Making a bootstrap see the offset charge of a Cooper-pair box with Josephson energy −2 cos φ − 3 cos 3φ

An island has H = 4(n − g)² + V in units of e²/2C, with V = −2 cos φ − 3 cos 3φ and offset charge g = 0.5. The phase has period 2π, and n = −i d/dφ counts Cooper pairs, with no cut-off. Bound the ground energy E₀.

Bounds, including those on the charging energy, ε and the shift, are rounded outwards (lower ones down, upper ones up). Gaps and percentages come from the printed numbers.

The charging energy is 4n² − 4n + 1. With u = exp(iφ), n − g has the same commutators as n, so squares alone can't prove more than the ground energy at g = 0. But charges are integers, which makes P = n(n − 1) nonnegative.

Subtracting
  0.6n(n − 1)
leaves the charging energy 3.4n² − 3.4n + 1, which is at least 0.15 for all real n. Its offset can only raise the energy, so E₀ ≥ 0.15 + min ε, where ε is the local energy of any exp F under 3.4n² + V. Take
  F = 0.5 cos φ + 0.08 cos 3φ
  ∂F = −0.5 sin φ − 0.24 sin 3φ
  ε = −0.52292 − 0.3 cos φ + 0.017 cos 2φ − 0.552 cos 3φ + 0.408 cos 4φ + 0.09792 cos 6φ
A sum of squares proves ε ≥ −1.15, so E₀ ≥ −1. With more harmonics,
  F = 0.56 cos φ + 0.09 cos 3φ − 0.01 cos 4φ
  ε = −0.65977 − 0.05928 cos φ + 0.01904 cos 2φ − 0.16984 cos 3φ − 0.02992 cos 4φ − 0.07616 cos 5φ + 0.12393 cos 6φ − 0.03672 cos 7φ + 0.00272 cos 8φ
Now ε ≥ −0.89, so E₀ ≥ −0.74. On the charge states −1, 0, 1, 2,
  H = [9, −1, 0, −1.5; −1, 1, −1, 0; 0, −1, 1, −1; −1.5, 0, −1, 9],
and the vector (0.13, 1, 1, 0.13) gives E₀ ≤ −0.13.

Level L imposes ⟨O†O⟩ ≥ 0 on products of up to L of V's exponentials, or up to L − 1 and one charge, and ⟨O†PO⟩ ≥ 0 on products of up to L − 1. The duals are checked exactly. The gap is the distance to the best upper bound, relative to the shift E₀(g) − E₀(0) ≈ 0.323.

L | free moments | lower bound without P | with P | gap | seconds
1 | 9 | −1.00 | −0.98 | 2.2 | 0.02
2 | 26 | −0.610 | −0.302 | 0.055 | 0.05
3 | 44 | −0.60694 | −0.28460 | 6.4×10⁻⁴ | 0.2
4 | 62 | −0.60691713 | −0.28439411 | 9.3×10⁻⁷ | 0.5

A trial state with |n| ≤ 30 gives E₀ ≤ −0.28439381. At g = 0, the last bound without P and a similar trial state put E₀(0) in [−0.60691713, −0.60691708], so the shift lies in [0.32252297, 0.32252332]. At level 2 the heaviest term with P is about 2.3 O†PO, with O ≈ 1 − 0.1u − 0.1u⁻¹, rounded to tenths and without any smaller terms.

kept at level 3 (selected cases) | lower bound | part of the full gain
no P | −0.6070 | 0%
only ⟨P⟩ ≥ 0 | −0.5421 | 20.1%
⟨O†PO⟩ with up to one exponential | −0.3009 | 94.9%
everything | −0.2846 | 100%

The last optimum without P has ⟨n⟩ = g and ⟨n(n − 1)⟩ = −0.11, which no integer charge allows.

As the offset varies:

g | E₀, from level 3 and a trial state
0.1 | [−0.582521, −0.582463]
0.2 | [−0.513763, −0.513690]
0.3 | [−0.416678, −0.416592]
0.4 | [−0.32433, −0.32421]